Two strictly correlated electrons in a Gaussian cloud with a Gaussian core

In continuous three-dimensional space, two electrons have a density ρ that is the sum of a part ∝ exp(−r²), holding 1, and a part ∝ exp(−r²/25), holding 1. Pairs at distance d repel with w = 1/d. V is the least mean repulsion of any plan, a joint distribution of the two positions with density ρ.

Bounds on the repulsion are rounded outwards (lower ones down, upper ones up). Percentages come from the printed numbers, and the most that a wavefunction can save is rounded up.

The distance is at most r₁ + r₂, with equality on opposite sides of the centre. Its mean is therefore at most ∫rρ ≈ 1·1.128 + 1·5.642 = 6.770, and as w is falling and convex, V ≥ w(∫rρ) ≥ 0.147. Placing the second electron at −r₁ gives V ≤ ∫ρ/(4r) ≤ 0.339. Convexity also makes it best to match small radii with large ones, since swapping partners brings two distances closer together whenever one pair has both larger radii. With N(r) the mean number within r, the optimal plan has N(r₁) = t and N(r₂) = 2 − t, for t uniform in (0, 1). The two radii meet at r = 2.01.

To bound its energy, cut t into K equal slices. Since w is convex, a pair's mean repulsion in a slice is at least w at its mean distance (Jensen), and at most the chord of w there, drawn across all distances that the positions' ranges allow (w at the least, if they are unbounded). For K = 5, with the chords from unrounded radii:
t | inner radius | outer radius | mean distance | repulsion ≥ | ≤
0 to 0.2 | 0 to 0.706 | 7.62 to ∞ | 0.511 + 9.20 | 0.1029 | 0.1313
0.2 to 0.4 | 0.706 to 0.960 | 6.07 to 7.62 | 0.8373 + 6.793 | 0.1310 | 0.1329
0.4 to 0.6 | 0.960 to 1.20 | 4.83 to 6.07 | 1.08 + 5.44 | 0.1533 | 0.1554
0.6 to 0.8 | 1.20 to 1.49 | 3.54 to 4.83 | 1.337 + 4.209 | 0.1803 | 0.1841
0.8 to 1 | 1.49 to 2.01 | 2.01 to 3.54 | 1.707 + 2.736 | 0.2250 | 0.2373

Averaging over the slices, with the last upper bound standing for V in gap/V:
K | V ≥ | V ≤ | gap/V | time
1 | 0.147 | 0.498 | 220% | <0.01 s
2 | 0.155 | 0.207 | 33% | <0.01 s
5 | 0.15850 | 0.16820 | 6.1% | <0.01 s
20 | 0.15922 | 0.16020 | 0.62% | 0.03 s
100 | 0.159287 | 0.159380 | 0.058% | 0.2 s
500 | 0.1592927 | 0.1593038 | 0.0070% | 0.7 s

The dual certificate is the Kantorovich potential u, with u′(r) = w′(r + f), where f is the partner's radius, and u(∞) = 0. Then u(r₁) + u(r₂) − w(d) is greatest on the plan, where it equals 0.356, so V = ∫ρu − 0.356. Uncertified values:
r | N(r) | f | w(r + f) | u(r) | u(f)
0.24 | 0.010 | 11.9 | 0.082 | 0.355 | 0.084
0.42 | 0.051 | 9.87 | 0.097 | 0.353 | 0.100
0.63 | 0.151 | 8.15 | 0.114 | 0.351 | 0.119
0.84 | 0.301 | 6.76 | 0.132 | 0.348 | 0.140
1 | 0.433 | 5.85 | 0.146 | 0.345 | 0.157
1.2 | 0.600 | 4.84 | 0.166 | 0.340 | 0.182
1.4 | 0.746 | 3.92 | 0.188 | 0.333 | 0.210
1.7 | 0.905 | 2.68 | 0.228 | 0.321 | 0.264
2.3 | 1.050 | 1.82 | 0.243 | 0.285 | 0.314
4.2 | 1.297 | 1.34 | 0.181 | 0.201 | 0.336
6.1 | 1.605 | 0.955 | 0.142 | 0.152 | 0.345
8.2 | 1.854 | 0.623 | 0.113 | 0.118 | 0.351

Two independent electrons with this density would repel by half the Hartree energy, 0.3500. Keeping one inside r = 2.01 and one outside, at random angles, gives the outer one's ⟨1/r⟩ = 0.2119, which gains 72% of the possible saving. No wavefunction with this density can save more than 54.5% of the 0.3500.